A wire network of four cells at flux 1/8 per square

1 · · 2 ·
1 3 3 3 3
1 4 4 3 3

Equal digits mark the unit squares of one cell, and thin wires follow the cells' outlines. With f = 1/8 flux quanta per square, bound the lowest eigenvalue λ of (−i d/ds − a)², where a is the vector potential along a wire and junctions are Kirchhoff. In a superconductor, λ sets the Little–Parks shift of Tc.

Bounds are rounded outwards (lower ones down, upper ones up). Percentages come from the printed bounds.

From the picture's lower left corner, the junctions are at A(1, 2), B(3, 2), C(4, 2), D(1, 1), E(1, 0), F(3, 0). A ring of length P whose flux is δ from an integer costs at least (2πδ/P)². Share out each wire's kinetic energy among rings:

cells enclosed | wires | P | flux | level | share | share×level ≥
1 | AD AE DE | 8 | 3/8 | 9π²/1024 | 1/2 | 0.0433
2 | BC BC′ | 4 | 1/8 | π²/256 | 1/2 | 0.0192
3 | AB AD BC CF DF | 12 | 3/4 | π²/576 | 1/2 | 0.0085
4 | DE DF EF | 6 | 1/4 | π²/144 | 1/2 | 0.0342
1, 2, 3, 4 | AB AE BC′ CF EF | 18 | 3/2 | π²/324 | 1/2 | 0.0152

No wire's shares may exceed 1 in all, and each wire collects share×level from every ring through it. The phase θ is for later.

wire | cells beside it | ℓ | θ = 2πf∫x dy | share used | cost per probability
AB | 3 | 2 | 0 | 1 | 0.0085 + 0.0152 = 0.0237
AD | 1, 3 | 1 | −π/4 | 1 | 0.0433 + 0.0085 = 0.0518
AE | 1 | 6 | π/4 | 1 | 0.0433 + 0.0152 = 0.0585
BC | 2, 3 | 1 | 0 | 1 | 0.0192 + 0.0085 = 0.0277
BC′ | 2 | 3 | −π/4 | 1 | 0.0192 + 0.0152 = 0.0344
CF | 3 | 5 | −5π/2 | 1 | 0.0085 + 0.0152 = 0.0237
DE | 1, 4 | 1 | −π/4 | 1 | 0.0433 + 0.0342 = 0.0775
DF | 3, 4 | 3 | −3π/4 | 1 | 0.0085 + 0.0342 = 0.0427
EF | 4 | 2 | 0 | 1 | 0.0342 + 0.0152 = 0.0494

The cheapest wire bounds the whole, so λ ≥ 0.0237, set by AB and CF. From above, London's trial state has constant modulus. If its phase winds (0, 0, 1, 0) times around the cells, its loop currents 2πj obey Kirchhoff's equations, with lengths as resistances and winding − flux as the source:

8j₁ − j₃ − j₄ = −3/8
4j₂ − j₃ = −1/8
−j₁ − j₂ + 12j₃ − 3j₄ = 1 − 3/4
−j₁ − 3j₃ + 6j₄ = −1/4

Thus j ≈ (−0.0529231, −0.0308996, 0.0014015, −0.0497864), and Σj×(right side) ≈ 0.036506. Times 4π², over the total length 24, this gives λ ≤ 0.06005. The windings (1, 0, 1, 0) give the next-lowest value, 0.1020.

Solving on each wire gives an exact count. The levels below k² number Σ⌊kℓ/π⌋ plus the negative pivots of the Hermitian matrix with diagonal Σ cot kℓ and off-diagonals −Σexp(iθ)/sin kℓ.

Here every kℓ is below π, so only the pivots count.

k | pivots, A to F | count
0.2192 | 6.88, 7.11, 1.45, 5.69, 3.92, 0.0048 | 0
0.2193 | 6.88, 7.11, 1.45, 5.68, 3.92, −0.00054 | 1

The count gives 0.048048 ≤ λ ≤ 0.048093. The rings reach 49% of that upper bound, and London's exceeds it by 25%.

The three methods at this and other fields:

flux f | rings' bound, best shares | λ | London's bound | windings
1/12 | 0.0221 | 0.0439 to 0.0440 | 0.0461 | (0, 0, 1, 0)
1/8 | 0.0252 | 0.048048 to 0.048093 | 0.0601 | (0, 0, 1, 0)
1/6 | 0.0316 | 0.0658 to 0.0659 | 0.0859 | (1, 0, 1, 0)
1/4 | 0.0318 | 0.0832 to 0.0833 | 0.109 | (1, 0, 2, 0)
1/3 | 0.0207 | 0.0579 to 0.0580 | 0.0783 | (1, 0, 2, 1)
5/12 | 0.0288 | 0.0583 to 0.0584 | 0.121 | (1, 0, 3, 1)
1/2 | 0.0430 | 0.0665 to 0.0666 | 0.156 | (2, 0, 3, 1)